Bottom of the lowest band, from local energies, in a body-centred tetragonal lattice with space group I4₁cd

A particle in the infinite continuum has H = −∇² + V, where

V = −C₁ + C₂
C₁ = cos x cos y cos 2z
C₂ = sin 2x sin y cos z − sin x sin 2y sin z

The coordinates are the phases bᵢ·r of the conventional cell's reciprocal basis, so ∇² = ∂x² + ∂y² + 0.75∂z², with energies in units of ħ²b₁²/2m. Reciprocal vectors G = (h, j, l) have integer entries with h + j + l even, and |G|² = h² + j² + 0.75l². Bound the least energy E₀, which is measured from V's mean.

Bounds and percentage ranges are rounded outwards (lower limits down, upper ones up). Percentages come from the printed numbers.

Term by term V ≥ −(1×1 + 1×2) = −3, and subdividing the cell proves V ≥ v = −1.33. To improve on E₀ ≥ −1.33, write H = (∇ + ∇S)†·(∇ + ∇S) + ε, with S real and periodic. Here ε = V + ∇²S − |∇S|² is the local energy of exp(−S). The first term is nonnegative and annihilates exp(−S), so min ε ≤ E₀ ≤ max ε (Barta).

Build S from C₁ and C₂. Each symmetrized wave C below has −∇²C = tC, so its coefficient in ∇Cᵢ·∇Cⱼ is that in CᵢCⱼ times (tᵢ + tⱼ − t)/2.

wave | t | size at most
C₁ | 5 | 1
C₂ | 5.75 | 2
C₃ = cos 2x + cos 2y | 4 | 2
C₄ = cos x cos y sin 2z | 5 | 1
C₅ = sin 2x sin y sin z + sin x sin 2y cos z | 5.75 | 2
C₆ = cos 2x cos 2z − cos 2y cos 2z | 7 | 2
C₇ = cos 2x cos 2y | 8 | 1
C₈ = sin 2x sin y sin 3z − sin x sin 2y cos 3z | 11.75 | 2
C₉ = cos 4z | 12 | 1
C₁₀ = cos 3x cos y sin 2z + cos x cos 3y sin 2z | 13 | 2
C₁₁ = sin 3x sin 2y cos z + sin 2x sin 3y sin z | 13.75 | 2
C₁₂ = cos 4x + cos 4y | 16 | 2
C₁₃ = cos 2x cos 4z + cos 2y cos 4z | 16 | 2
C₁₄ = cos 4x cos 2z − cos 4y cos 2z | 19 | 2
C₁₅ = sin 3x sin 2y cos 3z − sin 2x sin 3y sin 3z | 19.75 | 2
C₁₆ = cos 4x cos 2y + cos 2x cos 4y | 20 | 2
C₁₇ = cos 2x cos 2y cos 4z | 20 | 1
C₁₈ = cos 3x cos 3y sin 2z | 21 | 1
C₁₉ = cos 4x cos 2y cos 2z − cos 2x cos 4y cos 2z | 23 | 2

C₁² = 1/8 + (1/8) C₃ + (1/8) C₇ + (1/8) C₉ + (1/8) C₁₃ + (1/8) C₁₇, so |∇C₁|² = 5/8 + (3/8) C₃ + (1/8) C₇ − (1/8) C₉ − (3/8) C₁₃ − (5/8) C₁₇
C₁C₂ = (1/8) C₅ − (1/8) C₈ + (1/8) C₁₁ + (1/8) C₁₅, so ∇C₁·∇C₂ = (5/16) C₅ + (1/16) C₈ − (3/16) C₁₁ − (9/16) C₁₅
C₂² = 1/4 − (1/8) C₃ − (1/4) C₄ + (1/8) C₆ + (1/4) C₁₀ − (1/8) C₁₂ − (1/8) C₁₄ + (1/8) C₁₆ − (1/4) C₁₈ + (1/8) C₁₉, so |∇C₂|² = 23/16 − (15/32) C₃ − (13/16) C₄ + (9/32) C₆ − (3/16) C₁₀ + (9/32) C₁₂ + (15/32) C₁₄ − (17/32) C₁₆ + (19/16) C₁₈ − (23/32) C₁₉

For S = s₁C₁ + s₂C₂, ε has mean −0.625 s₁² − 1.4375 s₂², and its terms include C₁ times −1 − 5 s₁ and C₂ times 1 − 5.75 s₂.

The coefficients −0.2 and 4/23 would make ∇²S cancel V. Tuned for a term-by-term estimate, S = −0.2 C₁ + 0.17 C₂ gives
ε = −0.06654375 + 0.0225 C₂ − 0.001453125 C₃ + 0.02348125 C₄ + 0.02125 C₅ − 0.008128125 C₆ − 0.005 C₇ + 0.00425 C₈ + 0.005 C₉ + 0.00541875 C₁₀ − 0.01275 C₁₁ − 0.008128125 C₁₂ + 0.015 C₁₃ − 0.013546875 C₁₄ − 0.03825 C₁₅ + 0.015353125 C₁₆ + 0.025 C₁₇ − 0.03431875 C₁₈ + 0.020771875 C₁₉.
The waves add up to at most 0.46640 in size, so E₀ ≥ −0.5330.

Tuned for the true minimum, S = −0.19 C₁ + 0.16 C₂ gives
ε = −0.0593625 − 0.05 C₁ + 0.08 C₂ − 0.0015375 C₃ + 0.0208 C₄ + 0.019 C₅ − 0.0072 C₆ − 0.0045125 C₇ + 0.0038 C₈ + 0.0045125 C₉ + 0.0048 C₁₀ − 0.0114 C₁₁ − 0.0072 C₁₂ + 0.0135375 C₁₃ − 0.012 C₁₄ − 0.0342 C₁₅ + 0.0136 C₁₆ + 0.0225625 C₁₇ − 0.0304 C₁₈ + 0.0184 C₁₉.
Subdivision proves −0.1698 ≤ ε ≤ 0.094 everywhere.

Since min ε is concave in S, it can be maximized numerically, and then proved by subdivision. The listed waves join S in order of their terms' sizes in the last ε above. The shortfall is measured from the upper end of −0.06810 ≤ E₀ ≤ −0.06809, which Ritz's method and a Schur complement give in 513 fully symmetric functions (the ground state is positive, so it has that symmetry).

waves in S | rounded coefficients of C₁, C₂ | E₀ ≥ | relative shortfall | time
C₁ and C₂ | −0.18, 0.16 | −0.1686 | 148% | 0.2 s
+ C₅, C₁₅ | −0.19, 0.16 | −0.1523 | 124% | 2.0 s
+ C₁₆, C₁₈, C₁₉ | −0.19, 0.17 | −0.1384 | 103% | 4.6 s
+ C₄, C₁₁, C₁₃, C₁₄, C₁₇ | −0.20, 0.17 | −0.0919 | 35% | 0.96 s
+ C₃, C₆, C₇, C₈, C₉, C₁₀, C₁₂ | −0.20, 0.17 | −0.0736 | 8.1% | 0.8 s
+ 19 more from the previous row's ε | −0.20, 0.17 | −0.0717 | 5.3% | 1.7 s

Add one wave to C₁ and C₂ and optimize again, for six of the 17 others. C₅ with a rounded coefficient of 0.0031 gives E₀ ≥ −0.1527 (removing 16% of the shortfall), C₁₃ with 0.00086 gives −0.1524 (16%), C₁₅ with −0.00095 gives −0.1525 (16%) and C₁₉ with 0.00083 gives −0.1494 (19%). C₁₆ and C₁₈ each remove little or nothing.

Second-order perturbation theory gives −1²×(1/8)/5 − 1²×(1/4)/5.75 ≈ −0.06848, which is provably too low, by 0.55% to 0.58% of |E₀|.